A Delsarte–Yudin test of an eigenspace embedding of the polar graph of O⁺(8, 2) as a ground state of 1/r² on S⁴⁹

N = 135 classical particles lie on the unit sphere in ℝ⁵⁰, and r is the chord between two. The energy E sums 1/r² over all 9045 pairs, and E₀ is its minimum. The candidate is the vertices of the polar graph of O⁺(8, 2), which is distance-regular with intersection array {70, 32; 1, 35}, projected on the eigenspace 7 of its adjacency matrix and normalized.

Bounds are rounded outwards (lower ones down, upper ones up). Unlike other decimals, differences from a bound (also as percentages) use its printed value.

A vertex has 70, 64 others at graph distances 1, 2. The eigenvalue equation for the inner products t_i at distance i reads 70t₁ = 7, 1 + 37t₁ + 32t₂ = 7t₁, so they are 1/10, −1/8. Their squares sum to 27/10 over all vertices, which confirms the dimension 135/(27/10) = 50.

With t = x·y = 1 − r²/2, a pair has f(t) = 1/(2 − 2t). The zonal polynomials of S⁴⁹ are P₁ = t, P₂ = (50t² − 1)/49, P₃ = (52t³ − 3t)/49, P₄ = (936t⁴ − 104t² + 1)/833, … Decimals are calculated from unrounded values, and then rounded.
t | partners n | f | P₂ | P₃ | P₄
−1/8 | 64 | 4/9 | −1/224 | 5/896 | −29/60928
1/10 | 70 | 5/9 | −1/98 | −31/6125 | 67/1041250
So E/N = ½ Σ n f = 101/3. The candidate's structure factors S_k = 1 + Σ n P_k are S₁ = 0, S₂ = 0, S₃ = 351/350, S₄ = 115911/119000, so it's a 2-design. Any configuration's S_k are sums of squares, and for h = Σ c_k P_k,
2E/N = 135c₀ − h(1) + Σ n (f − h) + Σ_(k≥1) c_k S_k.
A bound needs h ≤ f and c₁, c₂, … ≥ 0.

Interpolating f at its own −1/8, −1/8, 1/10, 1/10 gives Newton coefficients 4/9, 32/81, 320/729, 3200/6561, and h = 16736/32805 + (15022/28431) P₁ + (5488/10935) P₂ + (39200/85293) P₃. It proves E₀/N ≥ 33.436, and misses the candidate by (c₃S₃)/2 ≈ 0.23.

In an ideal 3-design, the 134 partners would have Σt = −1, Σt² = 17/10, Σt³ = −1. Gauss quadrature puts them at the roots of 120t² + 70t − 1, that is at −0.5973, 0.014, with weights 4.69, 129.31. Let h touch f nearby. The divided differences of f at −2/3, −2/3, 0, 0 are
order 0: 3/10, 3/10, 1/2, 1/2
order 1: 9/50, 3/10, 1/2
order 2: 9/50, 3/10
order 3: 9/50
Newton's products expand as
t + 2/3 = 2/3 + P₁
(t + 2/3)² = 209/450 + (4/3) P₁ + (49/50) P₂
(t + 2/3)²t = 2/75 + (235/468) P₁ + (98/75) P₂ + (49/52) P₃
So h = 1271/2500 + (1327/2600) P₁ + (1029/2500) P₂ + (441/2600) P₃. The slack f − h = (9/50)(t + 2/3)²t²/(1 − t) is nonnegative on [−1, 1). Hence E₀/N ≥ (135c₀ − h(1))/2 = (135 × 1271/2500 − 8/5)/2, and
33.517 ≤ E₀/N ≤ 33.667.

These bounds differ by 0.150, which is 27% of the 0.546 saved over random positions. Of the slack, 15.7% comes from t = −1/8, 27.5% from t = 1/10 and 56.8% from S₃.

Lower degrees give 33.25 (degree 1, contacts at −0.007) and 33.46 (degree 2, contacts at −1, 0.005).